Ising model on the hcp lattice, with J₁, J₁′, Y and h

The infinite hcp lattice consists of the integer points (x, y, z) with x − y ≡ 0 mod 3 for even z and x − y ≡ 1 mod 3 for odd z, with metric R² = x² + xy + y² + 2z². Each site has a spin σ = ±1, and H = Σ J σᵢσⱼ + Σ Y σᵢσⱼσₖσₗ − Σ h σᵢ, counting each pair once, with couplings labelled by symmetry class. Y acts on every image of the regular tetrahedron (2,−1,0), (0,0,0), (1,1,0), (1,0,1) (2 per site).

class | R² | example | pairs per site
1 | 3 | (0,0,0) to (1,1,0), Δz = 0 | 3
1′ | 3 | (0,0,0) to (1,0,1), Δz = ±1 | 3

Bound the ground-state energy per site, E₀, for (J₁, J₁′, Y, h) = (3, −1, −1, 8), (4, 1, 2, 1), (4, 3, 1, 1) and (3, −1, 2, 18).

With spatial averages M = ⟨σ⟩, C = ⟨σᵢσⱼ⟩ and U = ⟨σᵢσⱼσₖσₗ⟩, the energy per site is E = 3J₁C₁ + 3J₁′C₁′ + 2YU − hM. An inequality that holds in every state of a small cluster can be averaged over all the cluster's symmetry images. That makes it a linear constraint on these moments in any configuration, periodic or not. Below, a, b, c, … are the values on a cluster's sites, in order, and brackets give the classes of their pairs. Each step adds a constraint that the last optimum violates, and minimizes E again. The steps were picked from a wider search, with the final certificate known.

For (3, −1, −1, 8), E = −8M + 9C₁ − 3C₁′ − 2U. Term by term, E ≥ −22 at the moments (M, C₁, C₁′, U) = (1, −1, 1, 1).
On the pair a (0,0,0), b (1,1,0) [in class 1], L₁ = ⟨(1−a)(1−b)⟩ = 1 − 2M + C₁ ≥ 0. It was −2 at the last optimum; now linear programming gives E ≥ −14 at (0, −1, 1, 1).
On the equilateral triangle a (0,0,0), b (1,1,0), c (−1,2,0) [all pairs in class 1], ⟨(a+b+c)²⟩ = 3 + 6C₁ ≥ 1, as the sum is odd, so L₂ = 1 + 3C₁ ≥ 0. It was −2; now E ≥ −32/3 at (1/3, −1/3, 1, 1).
On (0,0,0), (1,1,0), (1,0,1) [ab in class 1; ac, bc in 1′], (a+b−c)² ≥ 1 gives L₃ = 1 + C₁ − 2C₁′ ≥ 0. It was −4/3; now E ≥ −26/3 at (1/3, −1/3, 1/3, 1).
On the regular tetrahedron a (2,−1,0), b (0,0,0), c (1,1,0), d (1,0,1) [ab, ac, bc in 1; ad, bd, cd in 1′], ⟨(a+b+c−d−1)²⟩ = 5 − 4M + 6C₁ − 6C₁′ ≥ 1, so L₄ = 2 − 2M + 3C₁ − 3C₁′ ≥ 0. It was −2/3; now E ≥ −8 at (1/3, −1/3, 1/9, 1).
On the regular tetrahedron a (2,−1,0), b (0,0,0), c (1,1,0), d (1,0,1) [ab, ac, bc in 1; ad, bd, cd in 1′; abcd in U], ⟨(1−a)(1−b)(1−c)(1+d) + (1+a)(1+b)(1+c)(1−d)⟩ = 2 + 6C₁ − 6C₁′ − 2U, so L₅ = 1 + 3C₁ − 3C₁′ − U ≥ 0. It was −4/3; now E ≥ −20/3 at (1/3, −1/3, −1/3, 1).
On the sites of L₄, ⟨(a+b+c+d−1)²⟩ = 5 − 8M + 6C₁ + 6C₁′ ≥ 1, so L₆ = 2 − 4M + 3C₁ + 3C₁′ ≥ 0. It was −4/3; now E ≥ −6 at (1/2, 0, 0, 1).
On the regular tetrahedron a (2,−1,0), b (0,0,0), c (1,1,0), d (1,0,1), add these lines, whose means follow the arrows:
  −2(a + b + c + d) → −8M
  ab + ac + bc → 3C₁
  ad + bd + cd → 3C₁′
  −abcd → −U
Over 2⁴ states the least sum is −3, so L₇ = 3 − 8M + 3C₁ + 3C₁′ − U ≥ 0. It was −2; now E ≥ −16/3 at (1/3, −1/3, 1/9, −1/3).
The certificate is E + 16/3 = 2L₁ + (5/3)L₅ + (1/3)L₆ + (1/3)L₇, in which no term is negative. From above, a search of periodic cells suggests σ = −1 only where x + y ≡ 0 mod 3 (6-site cell). Per cell 12 of 18 and 8 of 18 pairs are antiparallel, which matches the optimum, so E₀ = −16/3.
Relative to the ordering energy (a uniformly random configuration’s energy minus this one’s), 16/3, the gap went 313%, 163%, 100%, 63%, 50%, 25%, 13%, 0, and dropping one constraint reopens it to 35% (L₅) or 13% (L₇). Dropping just L₁ or L₆ costs nothing. As U = −1/3 + 2L₁ − (1/3)L₅ + (1/3)L₆ − (2/3)L₇, any configuration within ε of E₀ has −1/3 − 2ε ≤ U ≤ −1/3 + ε.

For (4, 1, 2, 1), E = −M + 12C₁ + 3C₁′ + 4U. With L₁ to L₇, E ≥ −21/2 at (−1/2, −1/3, −1, −1).
On the sites of L₃, (a+b+c)² ≥ 1 gives L₈ = 1 + C₁ + 2C₁′ ≥ 0. It was −4/3; now E ≥ −9 at (0, −1/3, −1/3, −1).
On the sites of L₅, ⟨(1−a)(1−b)(1−c)(1−d) + (1+a)(1+b)(1+c)(1+d)⟩ = 2 + 6C₁ + 6C₁′ + 2U, so L₉ = 1 + 3C₁ + 3C₁′ + U ≥ 0. It was −2; now E ≥ −7 at (0, −1/3, 1/3, −1).
The certificate is E + 7 = 2L₂ + (1/2)L₄ + (3/2)L₉ + (5/2)(1 + U). Take σ = −1 only where x + y + z ≡ 0 mod 2 (4-site cell). Per cell 8 of 12 and 4 of 12 pairs are antiparallel, which matches the optimum, so E₀ = −7.
Relative to the ordering energy, 7, the gap went 50%, 29%, 0, and dropping one constraint reopens it to 4.8% (L₄) or 29% (L₉). Dropping just L₂ costs nothing. For general couplings the multipliers are J₁ − J₁′ − h on L₂, h/2 on L₄, (2J₁′ + h)/2 on L₉ and (4Y − 2J₁′ − h)/2 on (1 + U). Varying h alone, the proof holds for 0 ≤ h ≤ 3.

For (4, 3, 1, 1), E = −M + 12C₁ + 9C₁′ + 2U. With L₁ to L₉, E ≥ −5 at (0, −1/3, −1/3, 1).
The certificate is E + 5 = L₂ + (1/8)L₇ + (23/8)L₉ + (3/4)(1 − U). Take σ = −1 only where x + y ≡ 0 mod 2 (4-site cell, B19 order). Per cell 8 of 12 and 8 of 12 pairs are antiparallel, which matches the optimum, so E₀ = −5.
Relative to the ordering energy, 5, dropping one constraint reopens the gap to 80% (L₉). Dropping just L₂ or L₇ costs nothing. The simpler choice of σ = −1 only where z ≡ 0 mod 2 (2-site cell) has moments (0, 1, −1, −1), so the certificate's nonzero terms are L₂ = 4, L₇ = 4 and 1 − U = 2, and it lies 4 + (1/8)·4 + (3/4)·2 = 6 above the lower bound.

For (3, −1, 2, 18), E = −18M + 9C₁ − 3C₁′ + 4U. With L₁ to L₉, E ≥ −16 at (1, 1, 1, −1).
On the sites of L₇, add:
  2d − 2(a + b + c) → −4M
  ab + ac + bc → 3C₁
  −(ad + bd + cd) → −3C₁′
  abcd → U
Over 2⁴ states the least sum is −3, so L₁₀ = 3 − 4M + 3C₁ − 3C₁′ + U ≥ 0. It was −2; now E ≥ −14 at (1, 1, 1/3, −1).
On (0,0,0), (1,0,1) [in class 1′], L₁₁ = ⟨(1−a)(1−b)⟩ = 1 − 2M + C₁′ ≥ 0. It was −2/3; now E ≥ −13 at (1/2, 0, 0, −1).
The certificate is E + 13 = (9/2)L₁ + (3/2)L₁₀ + (3/2)L₁₁ + (5/2)(1 + U). Take σ = −1 only at (0,0,0), (0,2,1), with periods (0,0,2), (2,2,0), (−2,4,0) (8-site cell, D0₁₉ order). Per cell 12 of 24 and 12 of 24 pairs are antiparallel, which matches the optimum, so E₀ = −13.
Relative to the ordering energy, 13, the gap went 23%, 7.7%, 0, and dropping one constraint reopens it to 23% (L₁₀) or 7.7% (L₁₁). Dropping just L₁ costs nothing. For general couplings the multipliers are (30J₁ + 18J₁′ − 3h)/4 on L₁, (h − 6J₁ − 6J₁′)/4 on L₁₀, (3h − 18J₁ − 6J₁′)/4 on L₁₁ and (6J₁ + 6J₁′ + 8Y − h)/4 on (1 + U). Varying h alone, the proof holds for 16 ≤ h ≤ 24.

The searches whose results were kept took 1 s.